An infinite checkered ladder of BeTe, with a cell of 9 bohr and model ions

The chain runs along x with period a = 9 bohr, and each cell holds Be at (0, 2.25, 0), (1/2, −2.25, 0) and Te at (0, −2.25, 0), (1/2, 2.25, 0), given as (x/a, y, z) with y and z in bohr. The atoms are clamped model ions, with Z = 2, r_c = 1 for Be, and Z = 6, r_c = 1 for Te. They repel as point charges, and attract an electron by −Z[erf(2r/r_c + 2) + erf(2r/r_c − 2)]/2r. Electrons, N = 16 per cell, move in all of three-dimensional space with kinetic energy p²/2 and repulsion 1/r (atomic units). Bound the ground-state energy per cell, e, in the limit of long periodic supercells. Then do the same for a second geometry (alternating linear chain), with N = 8. That chain runs along x with period a = 8.5 bohr, and each cell holds Be at (0, 0, 0) and Te at (1/2, 0, 0), given as (x/a, y, z) with y and z in bohr.

Bounds are rounded outwards (lower ones down, upper ones up). Gaps, percentages and bounds on energy differences come from the printed numbers.

From below. Replace the repulsion by erf(r/s)/r with s = 1.7, which is smaller and has a positive Fourier transform. Its energy then lies above its tangent at any reference charge (Onsager). Neutralize each ion by Gaussian clouds ∝ exp(−r²/w²), with the charges Be 2 (w = 2.4); Te 6 (w = 1.9). The electrons become independent, and a cloud of charge q adds q erf(r/√(w² + s²))/r to its ion's potential, which makes it short-ranged:

r | 0.5 | 1 | 2 | 3 | 5
Be | 0.45 | −0.26 | −0.33 | −0.099 | −0.0065
Te | 1.7 | −0.47 | −0.79 | −0.19 | −0.0067

The constants per cell are −N/(s√π) = −5.310 for the electrons' self-energy, −13.965 for the clouds', and 1.182 from the leftover repulsions Σqq′ erfc(d/√(w² + w′² + s²))/d between sites at distance d. They come from these pairs, at unrounded d:

pair | d | number per cell | energy
Be–Te | 4.500 | 6 | 1.106
Be–Be | 6.364 | 2 | 0.022
Te–Te | 6.364 | 2 | 0.053
others | – | – | 0.001

Neumann walls can only lower the levels, so cut space at a centred tube of cross-section 16 × 12. Outside it the potential exceeds −0.0044, so nothing there lies below the Fermi level, −0.120. Each screened ion's potential is negative from the walls on, so adding its mirror images lowers the potential inside and makes it periodic. Those bands are certified with 3445 cosine and plane waves, where a Schur complement for the others costs 0.0078, and on 16 k-points, where concavity in k costs 0.0038. With both allowances they sum to at least −4.311, and the occupied ones, with all but the farthest waves' part of that complement, are:

band | parity | near k = 0 | sampled range | electrons | energy
1 | even in z | −0.539 | −0.539 to −0.506 | 2 | −1.053
2 | even in z | −0.467 | −0.499 to −0.467 | 2 | −0.957
3 | even in z | −0.262 | −0.299 to −0.262 | 2 | −0.573
4 | even in z | −0.214 | −0.286 to −0.214 | 2 | −0.495
5 | even in z | −0.200 | −0.200 to −0.146 | 2 | −0.339
6 | odd in z | −0.178 | −0.178 to −0.147 | 2 | −0.331
7 | even in z | −0.173 | −0.174 to −0.134 | 2 | −0.304
8 | odd in z | −0.120 | −0.140 to −0.120 | 2 | −0.253
The energies total −4.305. Concavity, the farthest waves and rounding take off another 0.006.

From above. Take Bloch orbitals that vanish on the walls (2992 waves, periodic parts frozen around each of 6 k-points). Confining the electric field to the tube can only raise its energy (Thomson), which bounds the electrostatics by an Ewald sum over mirror images, whose cores only repel. The freezing damps exchange at separation r by no more than a factor 1 − (r/29)², and what lies beyond is negative and dropped.

trial state | kinetic | ions and Hartree ≤ | exchange ≤ | e ≤ | time
unpolarized | 6.061 | −20.246 | −4.207 | −18.39 | 3 s

The lower bound depends on the clouds as follows, each with its own s. The sums list the three constants in the order above, and gaps are relative to the trial state's exchange energy.

clouds | s | constants + bands | e ≥ | gap to −18.39, over 4.207 | time
points (w = 0) | 2.6 | −3.472 − 17.360 + 0.237 − 4.185 | −24.78 | 152% | 4 s
Be 2 (w = 2.4); Te 6 (w = 1.9) | 1.7 | −5.310 − 13.965 + 1.182 − 4.311 | −22.41 | 96% | 4 s

At fixed clouds, s trades two losses, measured here in the best trial state: the dropped repulsion erfc(r/s)/r, mirror images included, and the energy of the density's fluctuations about its mean.

s | dropped repulsion | fluctuations | constants + bands | e ≥
0.77 | 0.349 | 7.82 | −11.723 − 15.830 + 0.727 − 0.884 | −27.71
1.2 | 0.856 | 3.95 | −7.523 − 15.058 + 0.888 − 1.822 | −23.52
1.7 | 1.72 | 2.15 | −5.310 − 13.965 + 1.182 − 4.311 | −22.41
2.1 | 2.60 | 1.44 | −4.299 − 13.042 + 1.511 − 6.919 | −22.75
2.5 | 3.59 | 1.01 | −3.611 − 12.139 + 1.927 − 9.793 | −23.62

The walls can also be moved in. The spreads are the electrons' uncertified rms y and z.

tube | potential outside ≥ | e ≥ (Neumann) | spread | e ≤ (Dirichlet) | spread
11 × 7 | −0.29 | −23.67 | some at the floor | −17.62 | 2.51, 1.28
14 × 10 | −0.027 | −22.45 | 2.61, 1.49 | −18.33 | 2.64, 1.44
16 × 12 | −0.0044 | −22.41 | 2.58, 1.47 | −18.39 | 2.66, 1.48

So −22.41 ≤ e ≤ −18.39, a gap of 0.251 per electron. Per cell it is 96% of the trial exchange energy and 22% of the upper bound's size. Narrowing the tube to 11 × 7 costs 1.26 below and 0.77 above, and there the proved floor outside, which is not sharp, limits the Fermi level. At s = 1.7 the two losses make up 42.8% and 53.5% of the gap, and the band sum's allowances 0.3%, which leaves 3.4% for the rest.

The second chain. With s = 1.8 and the clouds Be 2 (w = 2.7); Te 6 (w = 1.9), the pair terms include 0.621 from 2 Be–Te at 4.250 and 0.002 from 1 Be–Be at 8.500. In a tube of 12 × 12, the floor outside is −0.0042 and the bands fill to −0.175:

band | parity | near k = 0 | sampled range | electrons | energy
1 | even in y, even in z | −0.550 | −0.550 to −0.538 | 2 | −1.088
2 | even in y, even in z | −0.274 | −0.343 to −0.274 | 2 | −0.623
3 | odd in y, even in z | −0.189 | −0.189 to −0.175 | 2 | −0.365
4 | even in y, odd in z | −0.189 | −0.189 to −0.175 | 2 | −0.365
The energies total −2.441. Concavity, the farthest waves and rounding take off another 0.003.

trial state | kinetic | ions and Hartree ≤ | exchange ≤ | e ≤ | time
unpolarized | 2.968 | −10.079 | −2.081 | −9.19 | 1 s

clouds | s | constants + bands | e ≥ | gap to −9.19, over 2.081 | time
points (w = 0) | 2.6 | −1.736 − 8.680 + 0.117 − 1.982 | −12.29 | 149% | 1 s
Be 2 (w = 2.7); Te 6 (w = 1.9) | 1.8 | −2.508 − 6.815 + 0.624 − 2.444 | −11.15 | 94% | 1 s
Be 1.1 (w = 2.5) + 0.9 (w = 2.9); Te 6 (w = 1.9) | 1.8 | −2.508 − 6.818 + 0.618 − 2.435 | −11.15 | 94% | 1 s

s | dropped repulsion | fluctuations | constants + bands | e ≥
0.81 | 0.186 | 3.65 | −5.572 − 7.815 + 0.436 − 0.549 | −13.50
1.3 | 0.476 | 1.74 | −3.472 − 7.364 + 0.511 − 1.201 | −11.53
1.8 | 0.893 | 0.971 | −2.508 − 6.815 + 0.624 − 2.444 | −11.15
2.2 | 1.29 | 0.657 | −2.052 − 6.361 + 0.738 − 3.665 | −11.34
2.7 | 1.83 | 0.431 | −1.672 − 5.815 + 0.908 − 5.270 | −11.85

tube | potential outside ≥ | e ≥ (Neumann) | spread | e ≤ (Dirichlet) | spread
7 × 7 | −0.18 | −11.51 | 1.49, 1.49 | −8.71 | 1.27, 1.27
10 × 10 | −0.021 | −11.17 | 1.46, 1.46 | −9.15 | 1.44, 1.44
12 × 12 | −0.0042 | −11.15 | 1.44, 1.44 | −9.19 | 1.49, 1.49

So −11.15 ≤ e ≤ −9.19, a gap of 0.245 per electron. Per formula unit (2 in the first cell and 1 in the second), the second energy minus the first lies between −1.96 and 2.02, though the upper bounds alone differ by 0.005.